Chiral 4-state clock chain, with J₁, J₂, J₃, D₁ and D₃

An infinite chain has angles φ that are multiples of 90°. The energy is the sum over i of w = J₁·cos(φᵢ − φᵢ₋₁) + J₂·cos(φᵢ − φᵢ₋₂) + J₃·cos(φᵢ − φᵢ₋₃) + D₁·cos(φᵢ − φᵢ₋₁ − 90°) + D₃·cos(φᵢ − φᵢ₋₃ − 90°). Bound the least energy per site, E₀, over all sequences, for (J₁, J₂, J₃, D₁, D₃) = (3, −4, −3, −3, 2), (−1, 1, −1, 1, 1) and (7, 3, −8, 7, 7).

Only the turns φᵢ − φᵢ₋₁ matter. Write each as a digit, in units of 90°. A sequence is a walk v → v′ on 16 states, the last two symbols, and w(x) is the cost of appending x. For any function u, u(v′) − u(v) telescopes, so E₀ ≥ min [w + u(v′) − u(v)] over all steps. Any cycle's mean cost is an upper bound, and the best u reaches the minimum mean cycle.

For (3, −4, −3, −3, 2), no step is cheaper than appending 2 to 02, so E₀ ≥ −3 − 4 − 3 = −10. Let fₖ(v) = min [w + fₖ₋₁(v′)], with f₀ = 0, be the least cost of k steps from v.

v | w(0) | w(1) | w(2) | w(3) | f₁ | f₂ | f₃ | f₄
00 | −4 | −1 | 4 | 1 | −4 | −9 | −13 | −17
01 | 5 | 4 | −5 | −4 | −5 | −11 | −14 | −19
02 | 10 | −5 | −10 | 5 | −10 | −14 | −18 | −23
03 | 1 | −10 | −1 | 10 | −10 | −13 | −18 | −22
10 | 1 | 0 | −1 | 0 | −1 | −11 | −15 | −19
11 | 6 | −1 | −6 | 1 | −6 | −12 | −15 | −20
12 | 5 | −6 | −5 | 6 | −6 | −9 | −14 | −20
13 | 0 | −5 | 0 | 5 | −5 | −9 | −13 | −17
20 | 2 | −5 | −2 | 5 | −5 | −12 | −16 | −20
21 | 1 | −2 | −1 | 2 | −2 | −8 | −14 | −17
22 | 4 | −1 | −4 | 1 | −4 | −8 | −13 | −17
23 | 5 | −4 | −5 | 4 | −5 | −14 | −18 | −22
30 | −3 | −6 | 3 | 6 | −6 | −11 | −17 | −20
31 | 0 | 3 | 0 | −3 | −3 | −8 | −12 | −16
32 | 9 | 0 | −9 | 0 | −9 | −13 | −17 | −22
33 | 6 | −9 | −6 | 9 | −9 | −15 | −19 | −23

Cutting the walk into free pieces of k steps gives E₀ ≥ min fₖ/k = −10, −15/2, −19/3, −23/4. Karp's algorithm finds the cycle (112), which gives E₀ ≤ −14/3, leaving gaps of 39%, 21%, 12%, 7.9%. Gaps are relative to the full range of the energy per site, from the minimum to the maximum mean cycle, 41/3. Take u = min [fₖ + (14/3)k] over k = 0 to 4. Then no excess Δ = w + u(v′) − u(v) + 14/3 is negative:

v | u | Δ(0) | Δ(1) | Δ(2) | Δ(3)
00 | 0 | 2/3 | 2 | 10/3 | 1/3
01 | −5/3 | 29/3 | 23/3 | 0 | 2
02 | −16/3 | 52/3 | 5 | 0 | 31/3
03 | −16/3 | 8 | 0 | 14/3 | 43/3
10 | −5/3 | 22/3 | 14/3 | 0 | 1
11 | −8/3 | 35/3 | 11/3 | 0 | 8
12 | −4/3 | 25/3 | 0 | 1 | 22/3
13 | −1/3 | 2 | 0 | 2/3 | 13/3
20 | −8/3 | 28/3 | 2/3 | 0 | 7
21 | 0 | 4 | 0 | 7/3 | 19/3
22 | 0 | 6 | 11/3 | 2/3 | 1
23 | −14/3 | 34/3 | 16/3 | 0 | 23/3
30 | −3 | 14/3 | 0 | 16/3 | 25/3
31 | 0 | 3 | 5 | 10/3 | 4/3
32 | −13/3 | 46/3 | 9 | 0 | 13/3
33 | −17/3 | 40/3 | 4/3 | 0 | 41/3

Δ vanishes along 12 → 21 → 11 → 12, which repeats (112), so E₀ = (3J₃ + 2D₁ − J₁ − J₂)/3 = −14/3. No other cycle ties. A cheapest fault, …(112) 12 (112)…, pays 7/3 on 21 → 12. Now vary D₁ alone. As E₀ is concave, certificates at the crossings and limits (not shown) prove the whole table.

a ground state | E₀ | range
(1) | 2 + D₁ | D₁ ≤ −14
(112) | (2D₁ − 8)/3 | −14 ≤ D₁ ≤ −8/3
(223) | (−16 − D₁)/3 | −8/3 ≤ D₁ ≤ 8
(233) | (−8 − 2D₁)/3 | 8 ≤ D₁ ≤ 26
(3) | 6 − D₁ | D₁ ≥ 26

For (−1, 1, −1, 1, 1), no step is cheaper than appending 0 to 12, so E₀ ≥ −1 − 1 − 1 = −3.

v | w(0) | w(1) | w(2) | w(3) | f₁ | f₂ | f₃ | f₄
00 | −1 | 2 | 1 | −2 | −2 | −4 | −5 | −7
01 | 0 | 1 | 0 | −1 | −1 | −4 | −5 | −6
02 | −1 | 0 | 1 | 0 | −1 | −3 | −4 | −6
03 | −2 | 1 | 2 | −1 | −2 | −3 | −5 | −7
10 | 1 | 2 | −1 | −2 | −2 | −4 | −5 | −7
11 | 0 | −1 | 0 | 1 | −1 | −3 | −4 | −5
12 | −3 | 0 | 3 | 0 | −3 | −4 | −5 | −7
13 | −2 | 3 | 2 | −3 | −3 | −4 | −5 | −8
20 | 1 | 0 | −1 | 0 | −1 | −2 | −4 | −5
21 | −2 | −1 | 2 | 1 | −2 | −4 | −6 | −7
22 | −3 | 2 | 3 | −2 | −3 | −5 | −6 | −7
23 | 0 | 3 | 0 | −3 | −3 | −4 | −5 | −8
30 | −1 | 0 | 1 | 0 | −1 | −3 | −5 | −6
31 | −2 | 1 | 2 | −1 | −2 | −4 | −6 | −7
32 | −1 | 2 | 1 | −2 | −2 | −5 | −6 | −7
33 | 0 | 1 | 0 | −1 | −1 | −2 | −5 | −6

So E₀ ≥ min fₖ/k = −3, −5/2, −2, −2. Karp's algorithm finds the cycle (003), which gives E₀ ≤ −5/3, leaving gaps of 29%, 18%, 7.1%, 7.1%. Gaps are relative to the full range, 14/3. Take u = min [fₖ + (5/3)k] over k = 0 to 4. Then no excess Δ = w + u(v′) − u(v) + 5/3 is negative:

v | u | Δ(0) | Δ(1) | Δ(2) | Δ(3)
00 | −2/3 | 2/3 | 11/3 | 10/3 | 0
01 | −2/3 | 5/3 | 10/3 | 1 | 0
02 | 0 | 2/3 | 2/3 | 1 | 1/3
03 | −1/3 | 0 | 2 | 7/3 | 1
10 | −2/3 | 8/3 | 11/3 | 4/3 | 0
11 | 0 | 1 | 2/3 | 1/3 | 4/3
12 | −4/3 | 0 | 2 | 13/3 | 5/3
13 | −4/3 | 1 | 5 | 10/3 | 0
20 | 0 | 2 | 1 | 2/3 | 4/3
21 | −1 | 0 | 5/3 | 10/3 | 7/3
22 | −5/3 | 1/3 | 13/3 | 14/3 | 0
23 | −4/3 | 3 | 5 | 4/3 | 0
30 | 0 | 0 | 1 | 8/3 | 4/3
31 | −1 | 0 | 11/3 | 10/3 | 1/3
32 | −5/3 | 7/3 | 13/3 | 8/3 | 0
33 | 0 | 5/3 | 5/3 | 0 | 2/3

Δ vanishes along 03 → 30 → 00 → 03, which repeats (003), so E₀ = (2J₁ + J₂ − D₁ − 3D₃)/3 = −5/3. The only other such cycle, (233), shares no state with it, so there is no residual entropy. Now vary J₂ alone.

a ground state | E₀ | range
(0) | J₂ − 2 | J₂ ≤ 0
(003) | (J₂ − 6)/3 | 0 ≤ J₂ ≤ 1
(233) | (−4 − J₂)/3 | 1 ≤ J₂ ≤ 2
(1) | −J₂ | J₂ ≥ 2

For (7, 3, −8, 7, 7), no step is cheaper than appending 2 to 20, so E₀ ≥ −7 − 3 − 8 = −18.

v | w(0) | w(1) | w(2) | w(3) | f₁ | f₂ | f₃ | f₄
00 | 2 | 14 | −2 | −14 | −14 | −16 | −31 | −47
01 | 14 | 12 | −14 | −12 | −14 | −29 | −44 | −59
02 | 12 | 0 | −12 | 0 | −12 | −26 | −44 | −59
03 | 0 | 2 | 0 | −2 | −2 | −17 | −33 | −50
10 | 17 | 15 | −17 | −15 | −17 | −29 | −43 | −61
11 | 15 | −3 | −15 | 3 | −15 | −18 | −36 | −48
12 | −3 | −1 | 3 | 1 | −3 | −21 | −33 | −47
13 | −1 | 17 | 1 | −17 | −17 | −32 | −47 | −65
20 | 18 | 0 | −18 | 0 | −18 | −30 | −44 | −62
21 | 0 | −4 | 0 | 4 | −4 | −19 | −29 | −43
22 | −4 | 14 | 4 | −14 | −14 | −32 | −47 | −62
23 | 14 | 18 | −14 | −18 | −18 | −33 | −48 | −66
30 | 3 | −1 | −3 | 1 | −3 | −15 | −30 | −47
31 | −1 | 11 | 1 | −11 | −11 | −28 | −43 | −58
32 | 11 | 15 | −11 | −15 | −15 | −33 | −48 | −63
33 | 15 | 3 | −15 | −3 | −15 | −30 | −48 | −63

So E₀ ≥ min fₖ/k = −18, −33/2, −16, −33/2. Karp's algorithm finds the cycle (233), which gives E₀ ≤ −16, leaving gaps of 6.5%, 1.6%, 0, 1.6%. Gaps are relative to the full range, 31. Take u = min [fₖ + 16k] over k = 0 to 4. Then no excess Δ = w + u(v′) − u(v) + 16 is negative:

v | u | Δ(0) | Δ(1) | Δ(2) | Δ(3)
00 | 0 | 18 | 30 | 14 | 2
01 | 0 | 29 | 28 | 2 | 3
02 | 0 | 26 | 16 | 4 | 14
03 | 0 | 16 | 18 | 15 | 14
10 | −1 | 34 | 32 | 0 | 2
11 | 0 | 30 | 13 | 1 | 18
12 | 0 | 11 | 15 | 19 | 15
13 | −1 | 16 | 34 | 17 | 0
20 | −2 | 36 | 18 | 0 | 18
21 | 0 | 15 | 12 | 16 | 19
22 | 0 | 10 | 30 | 20 | 0
23 | −2 | 32 | 36 | 3 | 0
30 | 0 | 19 | 15 | 13 | 17
31 | 0 | 14 | 27 | 17 | 4
32 | −1 | 26 | 32 | 6 | 0
33 | 0 | 31 | 19 | 0 | 13

Δ vanishes along 33 → 32 → 23 → 33, which repeats (233), so E₀ = (3J₃ − J₁ − J₂ − 2D₁)/3 = −16. No other cycle ties. A cheapest fault, …(233) 23233 (233)…, pays 3 on 23 → 32. Now vary D₁ alone.

a ground state | E₀ | range
(1) | D₁ − 10 | D₁ ≤ −4
(112) | (2D₁ − 34)/3 | −4 ≤ D₁ ≤ 0
(233) | (−34 − 2D₁)/3 | 0 ≤ D₁ ≤ 46
(3) | 4 − D₁ | D₁ ≥ 46